¹²C in the p3/2–p1/2 shell model with a Gaussian force

¹²C is modelled as four protons and four neutrons outside an inert ⁴He core, in the finite basis of the orbits 0p3/2 and 0p1/2 at ε = 0 and 3 MeV. They interact only through the force v exp(−r₁₂²/(0.6 b)²), for oscillator orbitals of length b, with v = −60, −60, 0 and 0 MeV in triplet-even, singlet-even, triplet-odd and singlet-odd states. Bound the ground-state energy E, the lowest of 51 levels.

Bounds are rounded outwards (lower ones down, upper ones up). Gaps come from the printed numbers.

Diagonal elements of the interaction V, in MeV:
p3/2–p3/2, J = 0…3: −2.50, −1.53, −0.61, −1.83
p3/2–p1/2, J = 1, 2: −2.56, −1.83 (T = 0) and 0, −1.22 (T = 1)
p1/2–p1/2, J = 0, 1: −1.25, −1.49
Between J = 0 pairs in p3/2, p1/2, V ≈ [−2.50, −1.77; −1.77, −1.25].

Average over all determinants of protons (p3/2)⁴, neutrons (p3/2)⁴. Pair counts times means of the unrounded V, isospin 0 then 1, are 10·(−1.738) + 18·(−0.925) for p3/2–p3/2. With Σε = 0, this centroid gives E ≤ −34.03.

H is the sum over 28 pairs of V + (ε₁ + ε₂)/7, whose lowest eigenvalues, with their (J, T), are at least −3.509 (0, 1), −3.484 (1, 0), −1.829 (3, 0) and −1.568 (2, 1). So E ≥ 28·(−3.509) ≥ −98.26. By Yang's bound one pair state holds at most 8·6/(2·12) = 2 pairs, so filling the multiplets gives E ≥ 6·(−3.509) + 6·(−3.484) + 14·(−1.829) + 2·(−1.568) ≥ −70.70.

Minimizing ⟨H⟩ over two-body density matrices that obey necessary conditions gives a lower bound. Coupled to good angular momentum, the matrix has 15 entries. D, Q and G require ⟨O†O⟩ ≥ 0 for O = aa, a†a† and a†a, and T1 and T2 require ⟨O†O + OO†⟩ ≥ 0 for a†a†a† and a†a†a, in blocks labelled by the rank and isospin of O. Where a row's optimum clearly violates a block not yet imposed, one is named.
conditions | blocks, largest size | E ≥ | gap | violated eigenvalue | time
D | 6, 3 | −98.244 | 1930% | G(1, 0): −4.5 | 20 ms
DQ | 12, 3 | −41.682 | 142% | G(1, 0): −0.98 | 20 ms
DG | 14, 4 | −37.376 | 5.8% | Q(1, 0): −0.032 | 20 ms
DQG | 20, 4 | −37.329 | 4.3% | T2(3/2, 1/2): −0.024 | 30 ms
+T1 | 27, 5 | −37.329 | 4.3% | T2(3/2, 1/2): −0.024 | 50 ms
+T2 | 36, 17 | −37.221 | 0.85% | – | 90 ms
From above, Hartree–Fock (50 ms) gives −34.631 and diagonalization (51 states, 20 ms) gives −37.194. So −37.221 ≤ E ≤ −37.194 MeV, with the lower bound from the +T2 row, whose own certificate isn't printed. Gaps to that upper bound are shares of 3.164 MeV, the trial state's gain below the centroid.

In the trial state, the DQG certificate's squares make up its gap of 0.135 MeV (G 90%, Q 10%). Of its 8 G blocks, these matter most. Listed, from unrounded values, are the lowest eigenvalue at the DQ optimum, the MeV lost if the block is dropped, its squares' value in the trial state, and the main transitions in its leading square.
block | eigenvalue | loss | value | transitions
(1, 0) | −0.98 | 3.0 | 0.001 | 85% p3/2→p3/2, 13% p1/2→p1/2
(2, 0) | −0.68 | 0.33 | 0.12 | 78% p1/2→p3/2, 21% p3/2→p1/2
(0, 1) | 0.49 | 0.24 | <0.001 | 67% p3/2→p3/2, 33% p1/2→p1/2

The orbits' occupations (uncertified), and the number of pairs in the fullest J = 0 isotriplet, with I the total spin:
optimum | p3/2 | p1/2 | pairs | ⟨I²⟩
DQ | 6.01 | 1.99 | 6.76 | −17.8
DQG | 6.81 | 1.19 | 3.03 | 0.0
+T1 | 6.81 | 1.19 | 3.03 | 0.0
+T2 | 6.81 | 1.19 | 2.93 | 0.0
Hartree–Fock | 6.85 | 1.15 | 2.35 | 5.4
diagonalization | 6.81 | 1.19 | 2.91 | 0

With ⟨H⟩ ≤ −37.19 added, the last rung proves that the lowest state has, on average, 6.62 to 6.99 nucleons in p3/2 and 1.01 to 1.38 in p1/2. So p3/2 holds at least 1.01 fewer than the 8 of simple filling.